Sums of squares for a spin-½ chain with XZX, XX and Z terms

Each site n ∈ ℤ has a spin ½, with Pauli matrices Xₙ, Yₙ, Zₙ, and

H = Σₙ [−XₙZₙ₊₁Xₙ₊₂ − 0.25 XₙXₙ₊₁ + Zₙ].

Bound the ground-state energy per site, e, by writing H as a constant plus squares.

Bounds are rounded outwards (lower ones down, upper ones up), but values after ≈ are rounded to the nearest. Gaps come from the printed numbers.

Term by term, e ≥ −2.25. Anticommuting terms do better: (−X₁Z₂X₃ − 0.25X₁X₂ + Z₁)² = 2.0625, so e ≥ −√2.0625 ≥ −1.437.

A square A†A has a nonnegative mean, and a Pauli string's lies in [−1, 1]. Write ≃ for equality once summed over translates.
A = 5 + 2Z₃ + Y₂Y₃ − 2Z₁Z₃ − 3X₃Z₄X₅ has A†A = 43 − 8Z₁ + 20Z₃ + 10Y₂Y₃ − 20Z₁Z₃ − 30X₃Z₄X₅ ≃ 43 + 12Z₁ + 10Y₁Y₂ − 20Z₁Z₃ − 30X₁Z₂X₃.
B = 7Z₂ + 2X₂X₃ − 2iY₂X₃ + 3Z₂Z₃ − 7X₁X₃ + 3iY₁X₃ has B†B = 124 + 42Z₁ + 8Z₂ + 42Z₃ − 28X₁X₂ − 12Y₁Y₂ − 28X₂X₃ − 12Y₂Y₃ − 98X₁Z₂X₃ − 18Y₁Z₂Y₃ ≃ 124 + 92Z₁ − 56X₁X₂ − 24Y₁Y₂ − 98X₁Z₂X₃ − 18Y₁Z₂Y₃.
C = 4 + 2Z₁ + 2Z₃ + Z₁Z₃ − 3X₁Z₂X₃ has C†C = 34 + 20Z₁ + 20Z₃ + 16Z₁Z₃ − 24X₁Z₂X₃ + 6Y₁Z₂Y₃ ≃ 34 + 40Z₁ + 16Z₁Z₃ − 24X₁Z₂X₃ + 6Y₁Z₂Y₃.
The summand of H is then ≃ (6/605) A†A + (1/242) B†B + (3/242) C†C − 823/605 + (3/605) Z₁ − (9/484) X₁X₂, so e ≥ −823/605 − 3/605 − 9/484 = −3349/2420 ≈ −1.3839.

Matrix-product states of bond dimension χ give e ≤ −1.260 (χ = 2), −1.279 (χ = 4), −1.282 (χ = 8) and −1.283 (χ = 16 to 32). From its unrounded means, the best has ⟨A†A⟩ = 5.27, ⟨B†B⟩ = 4.9 and ⟨C†C⟩ = 0.75. With their weights these contribute 0.052 + 0.020 + 0.009 = 0.081 to its excess of about 0.101 over −3349/2420, and the leftover strings the rest. The best product state found has −1.125, which puts the correlation energy at about 0.158. Gaps to −1.283 below are fractions of that.

A semidefinite program finds the best squares built from all strings, of limited length, in a window of sites, with leftover terms of H bounded by their size:

most factors | most sites spanned | window | strings | e ≥ | gap | time
1 | 1 | 4 | 13 | −2.017 | 465% | 0.02 s
1 | 1 | 12 | 37 | −2.016 | 464% | 0.03 s
2 | 2 | 4 | 40 | −1.415 | 84% | 0.02 s
2 | 2 | 10 | 112 | −1.320 | 23% | 0.1 s
2 | 3 | 6 | 100 | −1.335 | 33% | 0.09 s
3 | 3 | 4 | 112 | −1.415 | 84% | 0.06 s
3 | 3 | 6 | 208 | −1.335 | 33% | 0.6 s
2 | 3 | 10 | 184 | −1.315 | 20% | 0.6 s
3 | 3 | 8 | 304 | −1.315 | 20% | 4 s
3 | 4 | 6 | 397 | −1.335 | 33% | 3 s

So −1.315 ≤ e ≤ −1.283. The lower bound comes from the row (3, 3, 8), by a separate certificate that is not printed. The row (2, 3, 10) falls from −1.315 to −1.322 when the squares may not use YₙXₙ₊₁ anywhere, −1.322 without XₙYₙ₊₁, −1.322 without XₙXₙ₊₁, −1.316 without Xₙ, −1.316 without XₙYₙ₊₂, −1.316 without YₙXₙ₊₂, −1.316 without ZₙZₙ₊₁ and −1.316 without XₙXₙ₊₂. Other strings, which it uses no more than these, were not tested.

uncertified mean | best row's optimum | trial state
XₙZₙ₊₁Xₙ₊₂ | 0.648 | 0.635
XₙXₙ₊₁ | 0.069 | 0.080
Zₙ | −0.649 | −0.628
YₙYₙ₊₁ | −0.078 | −0.078
ZₙZₙ₊₂ | 0.585 | 0.518
YₙZₙ₊₁Yₙ₊₂ | −0.253 | −0.194